Proving Temple's hypothesis for ¹Σg⁺, ³Σu⁺ and ¹Σu⁺ in BeH₄⁶⁺ (line, R = 1.5 bohr)

Two electrons move in the continuum around fixed nuclei: H(1), H(2), Be, H(3) and H(4) lie on a line in that order, with spacing R, where R = 1.5. In atomic units Ĥ = h₁ + h₂ + 1/r₁₂, with h = −∇²/2 − 1/r_H(1) − 1/r_H(2) − 4/r_Be − 1/r_H(3) − 1/r_H(4). Energies omit the nuclear repulsion, 2·1/1.5 + 2·4/1.5 + 1/3 + 2·4/3 + 2·1/4.5 + 1/6 ≈ 10.278. The point group is D∞h, of whose rotations about the z axis only multiples of 45° are used to sort the states. In each of the sectors ¹Σg⁺ (totally symmetric), ³Σu⁺ (transforming like z) and ¹Σu⁺, the levels are E₀ ≤ E₁ ≤ …, with each multiplet counted once. How much repulsion must a bound on E₁ keep for Temple's inequality to bound E₀?

Bounds are rounded outwards (lower ones and ρ down, upper ones up). Gaps and widths come from the printed numbers, and the gaps are rounded up.

For a normalized ψ of K symmetrized correlated Gaussians, λ = ⟨Ĥ⟩ is an upper bound and r = (Ĥ − λ)ψ is the residual. If λ < ρ ≤ E₁, then (Ĥ − E₀)(Ĥ − ρ) ≥ 0, which gives Temple's E₀ ≥ λ − ‖r‖²/(ρ − λ). Even with half its kinetic energy, h is certified to stay above −21. So with T the electrons' kinetic energy and any s > 0, Ĥ + c ≥ (T + s)/2 for c = 42 + s/2. Dividing the product by Ĥ + c discounts the residual's short wavelengths, and gives the weighted bound E₀ ≥ λ − μ(ρ + c)/(ρ − λ) for a certified μ ≥ 2⟨r|(T + s)⁻¹|r⟩. Both norms are rounded up far enough to cover the rounding of λ.

The states of h below −1.39 are counted by the eigenvalues above 1 of its Birman–Schwinger kernel. Expanding that in 1925 Sturmians, with a bound on the rest, shows that eigenvalue number 32 is at most 0.985, so there are only 31: 7×σg + 4×σu + 4×πu + 2×πg + 2×δg + δu + φu. Gaussian orbitals |i⟩ approximate those, and 3×σu + 2×πu + 4×σg + πg + δg more, marked °, allow for correlation. Bounds on their residuals prove h ≥ Σ eᵢ|i⟩⟨i| − 1.39(1 − P), where P projects on all 46. These are the main ones used below, with their radius about the centre of charge, their mean inverse distance from each kind of centre (which shows where they sit) and their e:

orbital | √⟨r²⟩ | ⟨1/r_H(1)⟩ | ⟨1/r_H(2)⟩ | ⟨1/r_Be⟩ | e
1σg | 0.433 | 0.33 | 0.67 | 4.00 | −10.006
1σu | 1.37 | 0.38 | 0.89 | 0.96 | −4.376
2σg | 1.57 | 0.39 | 0.84 | 0.98 | −4.113
3σg | 2.1 | 0.49 | 0.63 | 0.71 | −3.025
2σu | 2.5 | 0.63 | 0.59 | 0.60 | −2.908
4σg | 2.7 | 0.50 | 0.55 | 0.49 | −2.453
3σu | 2.8 | 0.40 | 0.43 | 0.46 | −1.992
5σg | 3.0 | 0.42 | 0.40 | 0.55 | −1.934
4σu | 3.2 | 0.46 | 0.59 | 0.53 | −1.889
6σu° | 2.1 | 0.48 | 0.59 | 1.37 | −0.656
7σu° | 2.5 | 0.97 | 0.61 | 0.98 | −0.318
11σg° | 1.5 | 0.50 | 0.84 | 3.94 | 2.176

Without repulsion a configuration has its bare energy, the sum of its e. A state with an electron outside P is only known to lie above −10.006 − 1.39 = −11.396, a ceiling on every bound from these orbitals. Bazley's projection restores part of the repulsion: by Cauchy–Schwarz, 1/r₁₂ is at least the operator that is (Q r₁₂ Q)⁻¹ on a set Q of configurations and 0 elsewhere, so that replacement lowers every level. A bound is set either by an eigenvalue of the matrix inside Q or by something left outside. Q starts from the lowest two configurations. Each later step adds the lowest one outside if that holds the bound down, and otherwise the one that gains most at that step. The first few give a certificate: with their bare energies D on a diagonal and a rounded matrix M ≥ Q r₁₂ Q, completing squares in D + M⁻¹ − x leaves as many negative ones as there are eigenvalues below x. That is done with the exact M⁻¹ and shown rounded, without terms under 0.0005, and rounding M and x can leave it a little below the table's row for the same configurations. The conclusions use each table's last row, and not these short certificates. Each table also shows how far below λ the two bounds on E₀ fall with that ρ, rounded up.

¹Σg⁺ has 11·12/2 (σg⊗σg) + 7·8/2 (σu⊗σu) + 6·7/2 (πu⊗πu) + 3·4/2 (πg⊗πg) + 3·4/2 (δg⊗δg) + 1·2/2 (δu⊗δu) + 1·2/2 (φu⊗φu) = 129 configurations. With K = 128 (40 s), λ = −17.65884030, ‖r‖² = 1.12, s = 10, c = 47 and μ = 8.91×10⁻⁷.

added to Q | its bare energy | ρ set by | ρ | ρ − λ | Temple gap | weighted gap
nothing |  | 1σg 2σg | −14.119 | 3.53984030 | 0.317 | 0.00000828
(1σg)² | −10.006 − 10.006 = −20.012 | 1σg 2σg | −14.119 | 3.53984030 | 0.317 | 0.00000828
1σg 2σg | −10.006 − 4.113 = −14.119 | Q's matrix | −13.431 | 4.22784030 | 0.265 | 0.00000708
1σg 4σg | −10.006 − 2.453 = −12.459 | Q's matrix | −13.416 | 4.24284030 | 0.264 | 0.00000706
1σg 3σg | −10.006 − 3.025 = −13.031 | Q's matrix | −13.407 | 4.25184030 | 0.264 | 0.00000704
1σg 5σg | −10.006 − 1.934 = −11.940 | Q's matrix | −13.399 | 4.25984030 | 0.263 | 0.00000703
1σg 11σg° | −10.006 + 2.176 = −7.830 | Q's matrix | −13.391 | 4.26784030 | 0.263 | 0.00000702
all 129 |  | Q's matrix | −13.321 | 4.33784030 | 0.259 | 0.00000692

Dropping the repulsion already gives ρ > λ. For the first three, with x = −13.417:

rows of M | rows of M⁻¹, to four decimals | diagonal of D + M⁻¹ − x
0.548  −0.153  −0.026 | 1.8828  0.2001  0.0445 | −4.7122
−0.153  1.513  −0.330 | 0.2001  0.7012  0.0916 | −0.0008
−0.026  −0.330  2.582 | 0.0445  0.0916  0.3995 | 1.3575

The quadratic form is about −4.712(v₁ − 0.042v₂ − 0.009v₃)² + 1.358(v₃ + 0.069v₂)² + 0.0012v₂². Outside Q nothing is below 1σg 3σg at −13.031, so E₁ ≥ −13.417, against the table's −13.416.

³Σu⁺ has 11·7 (σg⊗σu) + 6·3 (πu⊗πg) + 3·1 (δg⊗δu) = 98 configurations. With K = 256 (130 s), λ = −13.5585028, ‖r‖² = 0.831, s = 10, c = 47 and μ = 1.96×10⁻⁶.

added to Q | its bare energy | ρ set by | ρ | ρ − λ | Temple gap | weighted gap
nothing |  | 1σg 2σu | −12.914 | 0.6445028 | 1.29 | 0.0001037
1σg 1σu | −10.006 − 4.376 = −14.382 | 1σg 2σu | −12.914 | 0.6445028 | 1.29 | 0.0001037
1σg 2σu | −10.006 − 2.908 = −12.914 | Q's matrix | −12.458 | 1.1005028 | 0.756 | 0.0000616
1σg 4σu | −10.006 − 1.889 = −11.895 | Q's matrix | −12.429 | 1.1295028 | 0.736 | 0.0000600
1σg 6σu° | −10.006 − 0.656 = −10.662 | Q's matrix | −12.420 | 1.1385028 | 0.730 | 0.0000596
1σg 3σu | −10.006 − 1.992 = −11.998 | Q's matrix | −12.413 | 1.1455028 | 0.726 | 0.0000592
1σg 7σu° | −10.006 − 0.318 = −10.324 | Q's matrix | −12.411 | 1.1475028 | 0.725 | 0.0000591
all 98 |  | Q's matrix | −12.396 | 1.1625028 | 0.715 | 0.0000584

Dropping the repulsion already gives ρ > λ. For the first three, with x = −12.43:

rows of M | rows of M⁻¹, to four decimals | diagonal of D + M⁻¹ − x
1.365  −0.410  −0.110 | 0.7850  0.1559  0.0687 | −1.1670
−0.410  2.390  −0.739 | 0.1559  0.4847  0.1279 | 0.0007
−0.110  −0.739  2.935 | 0.0687  0.1279  0.3755 | 0.9105

The quadratic form is about −1.167(v₁ − 0.134v₂ − 0.059v₃)² + 0.915(v₃ + 0.150v₂)² + 0.0010v₂². Outside Q nothing is below 1σg 3σu at −11.998, so E₁ ≥ −12.43, against the table's −12.429.

¹Σu⁺ has 11·7 (σg⊗σu) + 6·3 (πu⊗πg) + 3·1 (δg⊗δu) = 98 configurations. With K = 256 (130 s), λ = −13.4939639, ‖r‖² = 0.830, s = 10, c = 47 and μ = 2.51×10⁻⁶.

added to Q | its bare energy | ρ set by | ρ | ρ − λ | Temple gap | weighted gap
nothing |  | 1σg 2σu | −12.914 | 0.5799639 | 1.44 | 0.0001476
1σg 1σu | −10.006 − 4.376 = −14.382 | 1σg 2σu | −12.914 | 0.5799639 | 1.44 | 0.0001476
1σg 2σu | −10.006 − 2.908 = −12.914 | Q's matrix | −12.440 | 1.0539639 | 0.788 | 0.0000824
1σg 4σu | −10.006 − 1.889 = −11.895 | Q's matrix | −12.406 | 1.0879639 | 0.763 | 0.0000799
1σg 6σu° | −10.006 − 0.656 = −10.662 | Q's matrix | −12.389 | 1.1049639 | 0.752 | 0.0000787
1σg 3σu | −10.006 − 1.992 = −11.998 | Q's matrix | −12.380 | 1.1139639 | 0.746 | 0.0000781
1σg 7σu° | −10.006 − 0.318 = −10.324 | Q's matrix | −12.374 | 1.1199639 | 0.742 | 0.0000777
all 98 |  | Q's matrix | −12.363 | 1.1309639 | 0.734 | 0.0000769

Dropping the repulsion already gives ρ > λ. For the first three, with x = −12.407:

rows of M | rows of M⁻¹, to four decimals | diagonal of D + M⁻¹ − x
1.301  −0.449  −0.140 | 0.8434  0.1888  0.0895 | −1.1316
−0.449  2.365  −0.758 | 0.1888  0.5035  0.1398 | −0.0035
−0.140  −0.758  2.919 | 0.0895  0.1398  0.3832 | 0.8952

The quadratic form is about −1.132(v₁ − 0.167v₂ − 0.079v₃)² + 0.902(v₃ + 0.171v₂)² + 0.0015v₂². Outside Q nothing is below 1σg 3σu at −11.998, so E₁ ≥ −12.407, against the table's −12.406.

Below, E₀ is enclosed by λ and the smallest gap. Separate Ritz calculations bound E₁ from above. The width of E₀'s enclosure is given relative to the ionization energy (the ion's ground energy, from a separate trial function, less this level's upper bound: −10.001 + 17.658 = 7.657 for ¹Σg⁺, −10.001 + 13.558 = 3.557 for ³Σu⁺, −10.001 + 13.493 = 3.492 for ¹Σu⁺).

sector | leading configurations of E₀ → E₁ (uncertified) | E₀ | width | E₁ | E₁ − E₀
¹Σg⁺ | (1σg)² (98%) → 1σg 2σg (92%) | [−17.65884722, −17.65884030] | 0.000090% | [−13.321, −13.281] | [4.337, 4.378]
³Σu⁺ | 1σg 1σu (96%) → 1σg 2σu (92%) | [−13.5585612, −13.5585028] | 0.0016% | [−12.396, −12.381] | [1.162, 1.178]
¹Σu⁺ | 1σg 1σu (94%) → 1σg 2σu (87%) | [−13.4940408, −13.4939639] | 0.0022% | [−12.363, −12.337] | [1.130, 1.158]

The second Ritz value of ψ's Gaussians, −13.220 in ¹Σg⁺, is above E₁ and would be a false ρ. The lowest triplet is ³Σu⁺, as the same methods give ³Σg⁺ ≥ −13.408, ³Πu ≥ −12.915, ³Πg ≥ −12.045 and at least −11.767 in every other sector.